Umbrella motion of chlorofluoroborane

Let x measure the pyramidal distortion at B in chlorofluoroborane (SMILES FBCl), as mass-weighted distance from planarity along a relaxed path, in units of 0.68 √u Å. In cm⁻¹, on the whole line,

H = −36.5 d²/dx² + V, V = 5224x² − 576x⁴ + 117x⁶.

V was fitted to CCSD(T)/def2-TZVPP energies for |x| ≤ 1.4 (rms error 0.6 cm⁻¹); the rounded numbers define H. Bound the lowest even and odd levels, E₀ and E₁, and their difference δ. All claims are about this model, not about experiment.

Bounds, including derived ones and any figure marked "at most", are rounded outwards (lower ones down, upper ones up). Widths, ratios and the percentage come from the printed numbers.

V has a single minimum, at x = 0, with harmonic quantum 873.3. A tangent to V as a function of x² is an oscillator that lies under it:

V ≈ −0.65 + 4515.34x² + (0.108 + 117x²)(x² − 2.462)².

Dropping the last term gives E₀ ≥ 405.3, from −0.65 + √(36.5·4515.34). That falls short of the best upper bound below by 6.6% of the zero-point energy, 433.7. The tangent at x² = 2.462 gives E₁ ≥ 1217.2, from −0.65 + 3√(36.5·4515.34).

Bazley and Fox keep part of what was dropped: R² ≥ RPR for any projector P. For that take

V = −2136.618 + 5244.79x² + (196.2 + 117x²)(x² − 3.3)².

Its oscillator has states |n⟩ at −2136.618 + 437.533(2n + 1), and R = x² − 3.3 has ⟨n|R|n⟩ = 0.04171(2n + 1) − 3.3 and ⟨n + 2|R|n⟩ = 0.04171√((n + 1)(n + 2)). The rest of V is 196.2R² + 117(xR)². With P on the first N states of a given parity (in the last square, on x times those), only finitely many levels move. For N = 1, R|0⟩ = −3.258|0⟩ + 0.05899|2⟩ and xR|1⟩ = −0.6484|0⟩ − 0.8809|2⟩ + 0.04173|4⟩, so the even block is

[433.1, 29.1, −3.2; 29.1, 142.5, −4.3; −3.2, −4.3, 1801.4],

with lowest eigenvalue at least 139.6; the first unmoved even level is 3551. The smaller of the two bounds E₀, and is still below the tangent bound. Upper ends in the table are Ritz values in the same N + 2 states.

N | E₀ | E₁ | δ | width/final δ | time
1 | [139, 434] | [1002, 1296] | [568, 1157] | 0.68 | 7 ms
2 | [433.7263, 433.7312] | [1295.454, 1295.472] | [861.722, 861.746] | 2.8×10⁻⁵ | 6 ms
3 | [433.731069, 433.731103] | [1295.47147, 1295.47168] | [861.74036, 861.74062] | 3.0×10⁻⁷ | 8 ms
4 | [433.731102608, 433.731102656] | [1295.47167769, 1295.47167785] | [861.74057, 861.74058] | 1.2×10⁻⁸ | 7 ms

The two brackets separate at N = 1. At N = 2 the lower bound on E₀ is off by at most 0.0049 and the upper one by at most 9.8×10⁻⁵. The last row also gives E₂ in [2146.1309, 2146.1317] and E₃ in [2986.4954, 2986.4974]. So the fundamental of chlorofluoroborane is 0.9868 times the harmonic one, and the next spacing, in [850.65922, 850.66003], is provably smaller than δ.

With the same V and other masses, and R chosen afresh for each:

change | kinetic coefficient | N | E₀ | δ | lower end/861.74057
D for H throughout | 26.3 | 4 | [368.539, 368.540] | [732.91, 732.92] | 0.850
T for H throughout | 22.7 | 4 | [342.525, 342.526] | [681.44, 681.45] | 0.791

Gaps and ratios use the printed bounds unless stated. Intermediate decimals and uncertified values are each rounded from full precision. The final bounds are the row N = 4, and the worked block is the row N = 1.